Thermal correlation of the spin-½ XY antiferromagnet in a field on the triangular tube at T = 5

The infinite triangular tube has sites A, B and C in each cell (x). The bonds are A–A(1), A–B, A–C, B–B(1), B–C, C–C(1) and their translates, where a bare letter means cell 0. Each site has Pauli matrices X, Y, Z, and H is the sum of XᵢXⱼ + YᵢYⱼ over bonds and −2 Zᵢ over sites. Bound ⟨X₁X₂⟩, where spin 1 is on A and spin 2 is on A(1), in any equilibrium state at temperature T = 5 that has all of H's symmetries.

Bounds are rounded outwards (lower ones down, upper ones up), unless marked "about". Gaps come from the printed numbers.

In equilibrium no local operator a can lower the free energy, which gives the energy–entropy balance ⟨a†[H,a]⟩/T ≥ ⟨a†a⟩ ln(⟨a†a⟩/⟨aa†⟩). The right side is convex, and so at least its tangent (1 + t)⟨a†a⟩ − c⟨aa†⟩ whenever c ≥ eᵗ.

Number the nearby sites 3 = A(−1), 4 = B, 5 = C, 6 = A(2), 7 = B(1), 8 = C(1). Then [H, X₁] = −2iZ₁Y₂ − 2iZ₁Y₃ − 2iZ₁Y₄ − 2iZ₁Y₅ − 4iY₁ and [H, Z₁] = −2iY₁X₂ − 2iY₁X₃ + 2iX₁Y₂ + 2iX₁Y₃ − 2iY₁X₄ + 2iX₁Y₄ − 2iY₁X₅ + 2iX₁Y₅, and so on. Symmetry, with complex conjugation, reduces the averages needed below to m₁ = ⟨X₁X₂⟩, m₂ = ⟨Z₁Z₂⟩, m₃ = ⟨X₁X₄⟩, m₄ = ⟨X₂X₃⟩ and m₅ = ⟨X₂X₄⟩. Each inequality is scaled to whole numbers.

For a lower bound:
a = X₂ − X₁Z₂ − iY₁ + iZ₁Y₂ has ⟨a†a⟩ = 4 − 4m₂, ⟨aa†⟩ = 4 + 4m₂ and ⟨a†[H,a]⟩ = −32m₃, and with t = 1, c = 11/4 gives 15 + 95m₂ − 32m₃ ≥ 0.
a = Z₂ − iX₁Y₂ + iY₁X₂ − Z₁ has ⟨a†a⟩ = 4 − 8m₁ − 4m₂, ⟨aa†⟩ = 4 + 8m₁ − 4m₂ and ⟨a†[H,a]⟩ = 16 − 48m₁ − 16m₂ − 32m₃ + 16m₄ + 32m₅, and with t = 2, c = 15/2 gives 53 + 186m₁ − 53m₂ − 16m₃ + 8m₄ + 16m₅ ≥ 0.
Added with weights 4, 7, these make 431 + 1302m₁ + 9m₂ − 240m₃ + 56m₄ + 112m₅ ≥ 0. As no m exceeds 1 in size, m₁ ≥ −424/651, about −0.651.

For an upper bound:
a = Z₂ + iX₁Y₂ − iY₁X₂ − Z₁ has ⟨a†a⟩ = 4 + 8m₁ − 4m₂, ⟨aa†⟩ = 4 − 8m₁ − 4m₂ and ⟨a†[H,a]⟩ = −16 − 48m₁ + 16m₂ − 32m₃ − 16m₄ − 32m₅, and with t = 1, c = 11/4 gives −1 − 238m₁ + m₂ − 32m₃ − 16m₄ − 32m₅ ≥ 0.
The positive operator (1 + X₂X₄)(1 + X₁X₄) gives 1 + m₁ + m₃ + m₅ ≥ 0.
The positive operator (1 + X₂X₃)(1 − X₁X₃) gives 1 − 2m₁ + m₄ ≥ 0.
Added with weights 1, 30, 15, these make 44 − 238m₁ + m₂ − 2m₃ − m₄ − 2m₅ ≥ 0. As no m exceeds 1 in size, m₁ ≤ 25/119, about 0.210.

Imposing this for every a on k connected sites, at 12 equally spaced t up to ±1.375, with stationarity and positive density matrices on k + 1 sites, is a semidefinite program. Gaps are relative to the size of a 14-site cluster's uncertified −0.17.
k | shapes of k sites | unknown averages | m₁ ≥ | m₁ ≤ | gap | time
1 | 1 | 5 | −1.000 | 0.622 | 954% | 0.09 s
2 | 2 | 18 | −0.407 | −0.006 | 236% | 0.3 s
3 | 3 | 102 | −0.316 | −0.071 | 144% | 4 s

At k = 3, the range is [−0.708, 0.708] without the balance inequalities, [−0.509, −0.049] with only the negative t, [−0.317, −0.059] with only the positive t, and [−0.334, −0.067] with four t up to ±1.125. Leaving out stationarity changes neither end by as much as 0.001. At other temperatures, with the t spaced to suit, it is [−0.060, −0.040] at T = 20, [−0.139, −0.062] at T = 10, [−0.503, −0.059] at T = 5/2 and [−0.609, −0.046] at T = 5/4.